Free energy of the hard-core lattice gas on a three-dimensional net with coordination 2, 3, 5 and 6

The infinite net has sites A, B, C and D in each cell (x,y,z). The bonds are A–B(1,0,0), A–C, A–C(0,−1,0), A–C(1,0,−1), A–D(0,0,−1), B–C, B–C(0,−1,0), C–D and their translates, where a bare letter means cell 0. Each site holds n = 0 or 1 particles. The Boltzmann weight has a factor (1 − nᵢnⱼ) for each bond and (2/3)^nᵢ for each site. Z sums these weights on a box of N sites with free boundaries. Bound p = lim (ln Z)/N, which is −βf per site.

Bounds are rounded outwards (lower ones down, upper ones up), and the gaps between them come from the printed numbers.

Give the states 0, 1 independent probabilities (1, 0) on A and C; (3/5, 2/5) on B and D, which breaks no exclusion. By Gibbs–Bogoliubov, p is at least any state's entropy plus its mean log weight, here 0.3365 + (1/5) ln(2/3), so p ≥ 0.2554.

Order the sites by z, then y, then x, then letter, and write the weight as a product of one factor W per site, which depends on that site and on a few earlier ones, its shield. Summing over the last site turns its W into a number R(shield), and so on backwards, so each site multiplies Z by between min R and max R. Moving a positive factor from some sites in one W to their translates in another leaves p unchanged, and can make R more even. Each site is numbered 0, and its shield 1, 2, … is the first k of its list, but always includes those before the semicolon, with which it interacts.
A: C(0,−1,0), C(1,0,−1), D(0,0,−1); C(1,−1,0), C(1,1,−1), D(0,1,−1), D(−1,0,0), A(−1,0,0), C(−1,0,0), C(2,1,−1)
B: A(−1,0,0), C(0,−1,0); A, D(−1,0,0), C(1,1,−1), D(0,1,−1), C(−1,0,0), C(0,1,−1), D(−1,1,−1), C(1,2,−1)
C: B, A; D(−1,0,0), C(1,1,−1), D(0,1,−1), C(−1,0,0), C(0,1,−1), D(−1,1,−1), C(1,2,−1), D(0,2,−1)
D: C; C(1,−1,0), D(0,−1,0), C(2,1,−1), D(1,1,−1), C(2,0,−1), D(1,0,−1), A, C(2,−1,0), D(−1,0,0)
States that break an exclusion within the shield cannot occur, and are left out.

With nothing moved, only the sites that interact with site 0 matter.
A: W = (1 − n₀n₁)(1 − n₀n₂)(1 − n₀n₃) · (2/3)^n₀, so R(000) = 1 + 2/3 = 5/3, and otherwise R = 1.
B: W = (1 − n₀n₁)(1 − n₀n₂) · (2/3)^n₀, so R(00) = 1 + 2/3 = 5/3, R(01) = R(10) = R(11) = 1.
C: W = (1 − n₀n₁)(1 − n₀n₂) · (2/3)^n₀, so R(00) = 1 + 2/3 = 5/3, R(01) = R(10) = R(11) = 1.
D: W = (1 − n₀n₁) · (2/3)^n₀, so R(0) = 1 + 2/3 = 5/3, R(1) = 1.
Hence 1 × 1 × 1 × 1 ≤ e^(4p) ≤ 5/3 × 5/3 × 5/3 × 5/3, and 0.000 ≤ p ≤ 0.511.

At k = 1, move factors from 1 of A to 0 of C; 2 of A to 0 of C; 3 of A to 0 of D; 1 of B to 0 of A; 2 of B to 0 of C; 2 of C to 0 of A; 1 of C to 0 of B and 1 of D to 0 of C.
A: W = (1 − n₀n₁)(1 − n₀n₂)(1 − n₀n₃) · (2/3)^n₀ · (8/7)^(−n₀ + n₁ + n₂ + n₃) · (4/5)^n₀, so R(000) = 1 + 7/15 = 22/15, R(001) = R(010) = R(100) = 8/7, R(011) = R(101) = R(110) = 64/49, R(111) = 512/343.
B: W = (1 − n₀n₁)(1 − n₀n₂) · (2/3)^n₀ · (5/4)^(n₁ + n₂) · (7/8)^n₀, so R(00) = 1 + 7/12 = 19/12, R(01) = R(10) = 5/4, R(11) = 25/16.
C: W = (1 − n₀n₁)(1 − n₀n₂) · (2/3)^n₀ · (7/8)^(2n₀ − n₁ − n₂) · (4/5)^n₀ · (5/8)^n₀, so R(00) = 1 + 49/192 = 241/192, R(01) = R(10) = 8/7, R(11) = 64/49.
D: W = (1 − n₀n₁) · (2/3)^n₀ · (7/8)^n₀ · (8/5)^n₁, so R(0) = 1 + 7/12 = 19/12, R(1) = 8/5.
Hence 8/7 × 5/4 × 8/7 × 19/12 ≤ e^(4p) ≤ 512/343 × 19/12 × 64/49 × 8/5, and 0.237 ≤ p ≤ 0.400.

At k = 4, move factors from 1 of A to 0 of C; 2 of A to 0 of C; 3 of A to 0 of D; 1 of B to 0 of A; 2 of B to 0 of C; 1 of D to 0 of C and 1,2 of B to 0,4 of A.
A: W = (1 − n₀n₁)(1 − n₀n₂)(1 − n₀n₃) · (2/3)^n₀ · (13/11)^(n₁ + n₂ + n₃) · (3/5)^(n₀ − n₀n₄), so R(0000) = 1 + 0.400 = 1.400, R(0001) = 1 + 0.667 = 1.667, R(0110) = R(0111) = R(1010) = R(1011) = R(1100) = R(1101) = 1.397, R(1110) = R(1111) = 1.651, and otherwise R = 1.182.
B: With the exclusion already obeyed on 2–3, W = (1 − n₀n₁)(1 − n₀n₂) · (2/3)^n₀ · (5/3)^(n₁ − n₁n₂ + n₂), and R = 1 + 2/3 = 5/3 always.
C: W = (1 − n₀n₁)(1 − n₀n₂) · (2/3)^n₀ · (11/13)^(2n₀) · (3/5)^n₀ · (7/11)^n₀, so R(0000) = R(0001) = R(0010) = R(0011) = 1 + 154/845 = 999/845, and otherwise R = 1.
D: W = (1 − n₀n₁) · (2/3)^n₀ · (11/13)^n₀ · (11/7)^n₁, so R(1000) = R(1001) = R(1010) = R(1011) = R(1100) = R(1101) = R(1110) = R(1111) = 11/7, and otherwise R = 61/39.
Hence, rounding outwards, 1.181 × 5/3 × 1 × 61/39 ≤ e^(4p) ≤ 1.667 × 5/3 × 999/845 × 11/7, and 0.281 ≤ p ≤ 0.411.

Next, arbitrary moved factors are optimized for each side separately, the lower one by a local search. The upper bound is then the Markov entropy decomposition, which replaces the entropy per site by that of a site given its shield. Gaps are relative to Δ ≈ 0.336, the midpoint of the best bounds.
k | shield states | p ≥ | p ≤ | gap/Δ | time
1 | 18 | 0.326 | 0.377 | 15% | 0.2 s
2 | 20 | 0.326 | 0.377 | 15% | 0.2 s
3 | 30 | 0.326 | 0.357 | 9.2% | 0.1 s
4 | 60 | 0.328 | 0.346 | 5.4% | 0.2 s
6 | 224 | 0.3305 | 0.3400 | 2.8% | 0.3 s
8 | 682 | 0.3339 | 0.3392 | 1.6% | 0.7 s
10 | 2,344 | 0.3345 | 0.3381 | 1.1% | 5 s

The Bethe approximation, 0.3358, is not excluded by the bounds. At k = 6, the upper bound is 0.511 with nothing moved, 0.3767 with one-site factors, 0.3416 with pairs and 0.3400 with triples, as with all factors.

The local distribution that attains the k = 10 upper bound has, uncertified, ⟨nᵢ⟩ = 0.215, against 0.200 in the product state. With the weight (2/3)^(nᵢ) changed to w^(nᵢ), w = 5/9 gives p ≤ 0.3005 and w = 4/5 gives p ≤ 0.3789. As p is convex in ln w, with slope ⟨nᵢ⟩, chords to p ≥ 0.3345 prove 0.186 ≤ ⟨nᵢ⟩ ≤ 0.244, averaged over sites. For the entropy s = p − ⟨nᵢ⟩ ln(2/3) that means 0.409 ≤ s ≤ 0.438, out of ln 2 = 0.693.